Frustrating spins 1/2 on a triangulated polyhedron with 8 vertices

All 8 sites have spin s = 1/2. H = Σ J Sᵢ·Sⱼ over 18 bonds:
J = 1 on 1–3, 1–6, 2–3, 2–6, 3–4, 4–5, 4–6, 5–7, 5–8, 6–7, 6–8
J = x on 1–2, 2–4, 3–5, 3–6, 4–7, 5–6, 7–8
As x rises from 0, bound the first point x* at which the ground state's total spin changes.

Bounds are rounded outwards (lower ones down, upper ones up), and the intercepts and slopes of the states' lines are rounded up. Percentages come from the printed bounds.

Write H = A + xB. For x ≤ 0, Lieb–Mattis applies to the sublattices {1,2,4,7,8} and {3,5,6}, of spins 5×1/2 = 5/2 and 3×1/2 = 3/2, so S = 1. Let E be the lowest energy with S = 1, and F that of the other 4 sectors. Certified diagonalization (<0.1 s) gives, at x = 0:
S | multiplets | energy ≥ | slope ⟨B⟩ ≤
0 | 14 | −3.421 | 1.210
1 | 28 | −4.142 | 1.583
2 | 20 | −2.645 | 1.583
3 | 7 | −0.531 | 1.425
4 | 1 | 2.749 | 1.751

Split B into solvable pieces, with S(…) summing spins:
  S₂·S(1,4) ≥ −(1/2)×(1 + 1) = −1; likewise S₇·S(4,8)
  0.5 S(3,5,6)² ≥ 0.5×(1/2)×(3/2) = 0.375
Subtract the squares' s(s+1) terms, 1.5×0.75 = 1.125. So B ≥ −2×1 + 0.375 − 1.125 = −2.75. By Weyl, F ≥ −3.421 − 2.75x while E's state at x = 0 gives E ≤ −4.141 + 1.583x, so x* ≥ 0.72/4.333 ≥ 0.166.

E and F are concave, so they lie above their chords and below their states' lines ⟨A⟩ + x⟨B⟩. The spin holds while one of E's lines is under F's chords, and has changed once one of F's lines is under E's chords. A coarse scan first finds the spin changed at x = 1, so start there.
x = 1: E ≥ −3.158 with line −1.778 − 1.378x, and F ≥ −3.622 (S = 0) with line −1.347 − 2.273x.
  −4.141 + 1.583x minus F's chord is −0.72 at 0 and 1.064 at 1, so x* ≥ 1×0.72/1.784 ≥ 0.40.
  −1.347 − 2.273x minus E's chord is 2.795 at 0 and −0.462 at 1, so x* ≤ 1×2.795/3.257 ≤ 0.86.
x = 0.5: E ≥ −3.382 with line −4.098 + 1.435x, and F ≥ −3.083 (S = 0) with line −2.85 − 0.463x.
  [0, 0.5] is safe: at worst, at 0.5, −3.380 < −3.083.
  −4.098 + 1.435x minus F's chord is −0.2975 at 0.5 and 0.959 at 1, so x* ≥ 0.5 + 0.5×0.2975/1.2565 ≥ 0.61.
  −2.85 − 0.463x minus E's chord is 0.3005 at 0.5 and −0.155 at 1, so x* ≤ 0.5 + 0.5×0.3005/0.4555 ≤ 0.83.
x = 0.7: E ≥ −3.106 with line −4.019 + 1.306x, and F ≥ −3.206 (S = 0) with line −2.646 − 0.799x.
  −4.019 + 1.306x minus F's chord is −0.283 at 0.5 and 0.1012 at 0.7, so x* ≥ 0.5 + 0.2×0.283/0.3842 ≥ 0.6473.
  −2.646 − 0.799x minus E's chord is 0.3365 at 0.5 and −0.0993 at 0.7, so x* ≤ 0.5 + 0.2×0.3365/0.4358 ≤ 0.6545.
x = 0.65: E ≥ −3.172 with line −4.0474 + 1.347x, and F ≥ −3.1685 (S = 0) with line −2.7139 − 0.6991x.
  [0.5, 0.65] is safe: at worst, at 0.65, −3.171 < −3.169.
  −4.0474 + 1.347x minus F's chord is −0.00335 at 0.65 and 0.1015 at 0.7, so x* ≥ 0.65 + 0.05×0.00335/0.10485 ≥ 0.6515.
  −2.7139 − 0.6991x minus E's chord is 0.003685 at 0.65 and −0.09727 at 0.7, so x* ≤ 0.65 + 0.05×0.003685/0.100955 ≤ 0.6519.

So 0.6515 ≤ x* ≤ 0.6519. The width is 0.061% of the lower end, and Weyl's bound reached 25% of that end. To first order in x, S = 0 would cross at (−3.421 + 4.142)/(1.583 − 1.21) ≈ 1.93. Classical spins start to cant near 0.574. Further diagonalization finds a ground state with S = 0 at x = 0.654, 1, 1.5, 2, 3, 5 and 10.